Second-order bounds on the quadrupole moment Θ_zz of cyanogen

Cyanogen, NCCN, is linear, in the order N–C–C–N along z. It has N–C = 1.16 Å and C–C = 1.39 Å. Ĥ is the Coulomb Hamiltonian of 12 electrons (14 more are frozen) in 10 orbitals: 4σu² 5σg² 1πu⁴ 1πg⁴ of Hartree–Fock (RHF) in cc-pVDZ, and the span of their 4 most occupied MP2 natural virtuals. Its rounded integrals define a finite-basis problem, not the continuum one. Energies are in Eh, with totals counted from E(RHF) = −184.603 Eh. The Fock levels are 4σu −0.638 (94% on N), 5σg −0.621 (92% on N), 1πu −0.595 (61% on C), 1πg −0.494 (64% on N), 2πu 0.151 (61% on N) and 2πg 0.422 (62% on C). Percentages are uncertified weights of orbitals on sets of like atoms and, below, of vectors in excitations i → a of the RHF determinant (only the largest are listed).

ψ is the lowest of 1860 ¹Ag states (in D₂h), and A is the quadrupole moment Θ_zz, ½Σq(3z² − r²) over all charges q, about the centre of nuclear charge (in ea₀²). Operators are projected on these states. Enclose ⟨A⟩ in ψ with a width quadratic in the error of the trial states φ: Ritz vectors in the Hartree–Fock determinant's Krylov spaces. A sharp floor under the second level may be used. Bounds are rounded outwards. Widths are taken from the printed bounds; other table entries, intermediate steps and diagnostics use unrounded values.

As exceptions, shares of the width and ratios quoted in the text come from the printed numbers. The bound s on the sine of φ's angle to ψ is rounded up.

The one-electron matrix of A has the rounded eigenvalues −15.9, −15.6, −12.2 (×2), −11.8 (×2), −2.1 (×2), −0.7 (×2), and the nuclei and frozen electrons add 106.2. Filling the unrounded ones from either end with 6 pairs gives A₋ = −53 ≤ A ≤ A₊ = 48. The second ¹Ag level (76% 1πu → 2πu), rounded down, is β = 0.233. A verified Cholesky factorization of Ĥ − β plus a rank-one term proves that only ψ lies below it (this step needs the whole matrix, and is not timed below). Let E and a be the means in φ, r = (Ĥ − E)φ, σ = ‖r‖ and f = (A − a)φ. By Temple and Eckart, the sine of φ's angle to ψ is at most s = σ/√(σ² + (β − E)²).

For x ⊥ φ, subtracting [Ĥ, |x⟩⟨φ| − |φ⟩⟨x|] from A leaves ⟨A⟩ unchanged since ψ is an eigenstate (the hypervirial theorem). In φ, the mean becomes a′ = a − 2⟨r, x⟩ and the spread ρ = ‖f − Kx‖, where K is Ĥ − E projected off φ. Splitting ψ along and across φ then puts ⟨A⟩ between a′ ∓ 2sρ + s²(A∓ − a′ ∓ 2σ‖x‖), and solving Kx ≈ f removes the term linear in s.

Krylov 6 has E = −0.1709 and σ = 0.01861, so s = 0.01861/√(0.01861² + 0.4039²) ≈ 0.0461. It has a = −6.881, ‖f‖ = 10.75 and ⟨r, f⟩ = 0.00758. On f, K has mean 0.80006 and root mean square 0.80655, so the best multiple is x = (0.80006/0.80655²) f = 1.23 f, with ρ = 10.75×√(1 − (0.80006/0.80655)²) ≈ 1.36. With x minimizing ρ among m vectors f, Kf, …:
m | ms | ρ | ‖x‖ | a′ | 2sρ | lower | upper
0 | – | 10.8 | 0 | −6.881 | 0.990 | −8.0 | −5.7
1 | 20 | 1.36 | 13.2 | −6.900 | 0.125 | −7.13 | −6.65
2 | 46 | 1.01 | 13.4 | −6.895 | 0.0928 | −7.09 | −6.68
4 | 83 | 0.471 | 13.6 | −6.889 | 0.0434 | −7.04 | −6.72
8 | 130 | 0.0531 | 13.8 | −6.884 | 0.00489 | −6.99 | −6.76
16 | 190 | 0.000842 | 13.8 | −6.884 | 7.75×10⁻⁵ | −6.99 | −6.76

At m = 8 the bounds are −6.884 − 0.00489 − 0.00212×(46.1 + 0.51) and −6.884 + 0.00489 + 0.00212×(54.9 + 0.51). The two terms in ρ are then 4.3% of the width, against 86% at m = 0. The last x is 52% 1πu → 2πu, 29% 1πg → 2πg and 6.4% 1πu² 1πg → 2πu² 2πg, and its largest contributions to a′ − a are −0.040 (1πg → 2πg), 0.039 (1πu → 2πu) and −0.0067 (1πu 1πg² → 2πu 2πg²).

Diagonalization gives −6.88325, from which these errors are counted. Each row uses the first m within 15% of its best width (before clipping to A's range), and the last column divides its width by 0.222, the distance from RHF's −6.661 to the uncertified true −6.883 (A₋ or A₊ marks a bound no better than that):
φ | dimension | σ | s | error of a | of the last a′ | width at m = 0 | m used | lower | upper | relative width
RHF | 1 | 0.482 | 0.901 | 0.22 | −0.082 | 100 | 1 | A₋ | A₊ | 450
Krylov 2 | 2 | 0.199 | 0.463 | 0.14 | 0.0040 | 44 | 2 | −20 | 8 | 130
Krylov 4 | 4 | 0.0437 | 0.108 | 0.061 | 0.0025 | 5.9 | 8 | −7.5 | −6.2 | 5.9
Krylov 6 | 6 | 0.0186 | 0.0461 | 0.0022 | −0.00028 | 2.3 | 8 | −6.99 | −6.76 | 1.0
Krylov 8 | 8 | 0.00855 | 0.0212 | −0.018 | −2.8×10⁻⁵ | 0.96 | 8 | −6.907 | −6.856 | 0.23
Krylov 12 | 12 | 0.00121 | 0.00299 | −0.0053 | 1.4×10⁻⁶ | 0.14 | 16 | −6.88367 | −6.88275 | 0.0041

From Krylov 2 to Krylov 12, s falls 150-fold, the plain width 310-fold and the corrected one 30000-fold. The RHF value, −6.661201, is first excluded by Krylov 6, and Krylov 12 proves that correlation in this space lowers ⟨A⟩ by 0.22154 to 0.22247 ea₀². ⟨A⟩ is negative, as Krylov 4 is the first to prove. Of the uncertified shift, −0.222, changes of occupation (chiefly 4σu −0.008, 1πu −0.102, 1πg −0.150, 2πu +0.174 and 2πg +0.092) supply −0.091. The other −0.131 is off-diagonal, A_pq times the density matrix, with its largest term from 1πg–2πg (4×5.05×(−0.00730) ≈ −0.15).

Changing C–C from 1.39 Å, with new orbitals, Krylov 12 gives:
C–C | RHF | range | s | m | ρ | a′ | lower | upper
1.20 Å | −6.17 | [−49.9, 44.5] | 0.0048 | 16 | 0.00093 | −6.4178 | −6.4188 | −6.4165
1.50 Å | −6.92 | [−55, 50] | 0.0020 | 16 | 0.00032 | −7.12026 | −7.12046 | −7.12003
1.70 Å | −7.3 | [−58, 52] | 0.00097 | 16 | 0.00025 | −7.46978 | −7.46983 | −7.46972

So ⟨A⟩ falls at each step from 1.20 Å to 1.70 Å.